Bose–Hubbard model on the stacked kagome lattice at fixed chemical potential: moment bootstrap

Each site of the infinite stacked kagome lattice (kagome layers directly above one another) holds any number of bosons, n = b†b. A site has 4 in-plane bonds and 2 interlayer bonds.
H = −Σ_in-plane (b_i†b_j + h.c.) − ¼ Σ_interlayer (b_i†b_j + h.c.) + 15 Σ n_i(n_i − 1) − 15 Σ n_i.
Bound e, the lowest energy per site over all particle numbers.

Bounds and proved ranges are rounded outwards (lower ends down, upper ends up). Gaps come from the rounded bounds.

For a first lower bound, dropping (b_i − b_j)†(b_i − b_j) ≥ 0 from every bond leaves 15n(n − 1) − (39/2)n on each site. For n = 0, 1, 2, … this convex function starts 0, −39/2, −9, 63/2, so e ≥ −39/2.

Trial states give the upper bounds −15 from mean-field theory, which has n = 1; −15.146 from a product of clusters of 3 sites. A pair gas starts from n = 1 everywhere, with energy −15. Exciting a bond to the normalized first-order correction to its two sites costs Δ = 30, with matrix element τ = 2 and 1/2 on in-plane and interlayer bonds. Let ψ be the square root of a distribution that excites disjoint bonds with weight y² each, y = 0.065 and 0.016. As ψ ≥ 0 and no off-diagonal element of H is positive, other hops can be dropped, and a bond that is excited with probability w adds at most w(Δ − 2τ/y). The monomer–dimer recursion gives w ≥ 0.004100 and 0.0002474. With 2 and 1 bonds per site that adds at most −0.266, so e ≤ −15.266.

The bootstrap works with the moments of a large periodic lattice's ground state, which stays a ground state when averaged over the space group, complex conjugation and the global phase. Let 1 be a neighbour of site 0 across an in-plane bond and 2 be a neighbour across an interlayer bond, and average over the choices. Then
e = −15⟨n⟩ + 15⟨b†²b²⟩ − 4⟨b₀†b₁⟩ − ½⟨b₀†b₂⟩.
Minimizing this under constraints that the ground state obeys gives a lower bound. For any operators O, the matrix ⟨O†O′⟩ is positive (positivity), and ⟨[H, O]⟩ = 0 (stationarity). As no O can lower the energy, the matrix G(O, O′) = ½⟨O†[H, O′] + O′†[H, O]⟩ is positive too (stability). For example,
G(b, b) = 15⟨n⟩ − 30⟨b†²b²⟩ + 4⟨b₀†b₁⟩ + ½⟨b₀†b₂⟩
G(b†, b†) = −15 + 45⟨n⟩ + 30⟨b†²b²⟩ − 4⟨b₀†b₁⟩ − ½⟨b₀†b₂⟩
G(n, n) = 4⟨b₀†b₁⟩ + ½⟨b₀†b₂⟩
G(b², b²) = −60⟨b†³b³⟩ + 8⟨b₀†²b₀b₁⟩ + ⟨b₀†²b₀b₂⟩
G(b†b², b†b²) = −15⟨b†²b²⟩ − 75⟨b†³b³⟩ − 30⟨b†⁴b⁴⟩ + 8⟨b₀†²b₀b₁⟩ + ⟨b₀†²b₀b₂⟩ + 4⟨b₀†³b₀²b₁⟩ + ½⟨b₀†³b₀²b₂⟩
G(b†², b†²) = 360⟨n⟩ + 360⟨b†²b²⟩ + 60⟨b†³b³⟩ − 16⟨b₀†b₁⟩ − 2⟨b₀†b₂⟩ − 8⟨b₀†²b₀b₁⟩ − ⟨b₀†²b₀b₂⟩
G(b, b†b²) = −15⟨b†²b²⟩ − 30⟨b†³b³⟩ + 4⟨b₀†²b₀b₁⟩ + ½⟨b₀†²b₀b₂⟩

The first rung is positivity for the operators 1, b₀², b₀³, and b, b† and n on site 0 and its 6 neighbours. Later rungs add stationarity and stability, which grow with the moments in use, and these groups of operators with their adjoints (not counting any that the first rung has):
hops (12 operators): b_i†b_j, n_j on bonds at site 0
far (36 operators): b within two steps
cubics (62 operators): b_i, n_i b_i, n_i b_j, b_i†b_j² on the hops' bonds
pairs (25 operators): b_i², b_i b_j there
quartics (37 operators): b_i†²b_i², b_i†²b_i b_j, n_i n_j there
integers: ⟨O†(n₀ − m)(n₀ − m − 1)O′⟩ is positive, for m = 0…3 and O of degree 2 or less
Each dual certificate is checked in interval arithmetic. Its residual is controlled by a priori bounds ⟨b†ᵏbᵏ⟩ ≤ 1.7, 1.1, 0.26, 0.12, … for k = 1, 2, …, which follow from G(bᵏ, bᵏ) ≥ 0.

Each row keeps the earlier constraints. Where there was a choice, the first column shows the gap that each candidate would leave, and the best was taken. Gaps to −15.266 are relative to the size of the best trial state's retained hopping energy, which is 0.520.
gap if added | added | moments | largest matrix | e ≥ | gap | seconds (other candidates excluded)
– | first rung | 15 | 8 | −19.838 | 879% | 0.02
– | stationarity and stability | 28 | 8 | −19.838 | 879% | 0.02
hops 93%, far 879%, cubics 120%, pairs 879%, quartics 537%, integers 814% | hops | 153 | 20 | −15.749 | 93% | 0.1
far 93%, cubics 61%, pairs 85%, quartics 35%, integers 93%* | quartics | 372 | 57 | −15.448 | 35% | 0.3
far 35%, cubics 30%, pairs 35%, integers 33% | cubics | 1021 | 57 | −15.421 | 30% | 4
far 17%, pairs 30%, integers 29% | far | 1500 | 57 | −15.354 | 17% | 11
pairs 17%, integers 16% | integers | 1500 | 57 | −15.349 | 16% | 13
– | pairs | 1500 | 57 | −15.348 | 16% | 16
The last rung has 132 stationarity equations. Its gap is 90% without stability, 61%* without quartics, 33% without cubics, 29% without far, 19% without hops, 17% without integers, 17% without stationarity and still 16% without pairs. An asterisk means that the solver stalled short of the optimum, and the entry is the best that was certified with those constraints or some of them.

Some optimal moments of the first and last rungs follow. They are uncertified, and quantities at an optimum use their unrounded values. Extremizing a moment on the last rung, with the energy held below the best trial state's, proves a range for it. A dash marks a first-rung moment that isn't in e, or a range that wasn't calculated.
moment | first rung | last rung | proved range
⟨n⟩ | 1.150 | 1.001 | 0.989 to 1.010
⟨b†²b²⟩ | 0.173 | 0.033 | 0.016 to 0.050
⟨b₀†b₁⟩ | 1.150 | 0.196 | 0.127 to 0.227
⟨b₀†b₂⟩ | 1.150 | 0.084 | –
⟨n₀n₁⟩ | – | 0.996 | –
⟨b†³b³⟩ | – | 0.0002 | –
At the last optimum, G(b, b†b²)² ≤ G(b, b) G(b†b², b†b²) reads 0.0639² ≤ 14.8 × 0.375. The bounds leave open whether the density is exactly 1. In all, −15.348 ≤ e ≤ −15.266. Fitted to the last rung's moments, the operator A ≈ b₀ + 15.8n₀b₀ − 1.23 Σ_in-plane b_j − 0.2 Σ_interlayer b_j + 0.21n₀ Σ_in-plane b_j − 0.031n₀ Σ_interlayer b_j − 1.12 Σ_in-plane n_j b_j − 0.61 Σ_interlayer n_j b_j has ⟨A†A⟩ = 0.092 before rounding, against 1.0 for its first term alone, so its square is a nearly tight constraint.

With stationarity, stability, hops, quartics and cubics added, at other chemical potentials:
coefficient of Σ n | e ≥ | trial state's e | ⟨n⟩
0 | −1.59 | −1.35 | 0.42 to 0.77
−15/2 | −8.01 | −7.76 | 0.89 to 1.02
−45/2 | −23.31 | −22.89 | 1.00 to 1.40
−30 | −33.91 | −33.11 | 1.33 to 1.84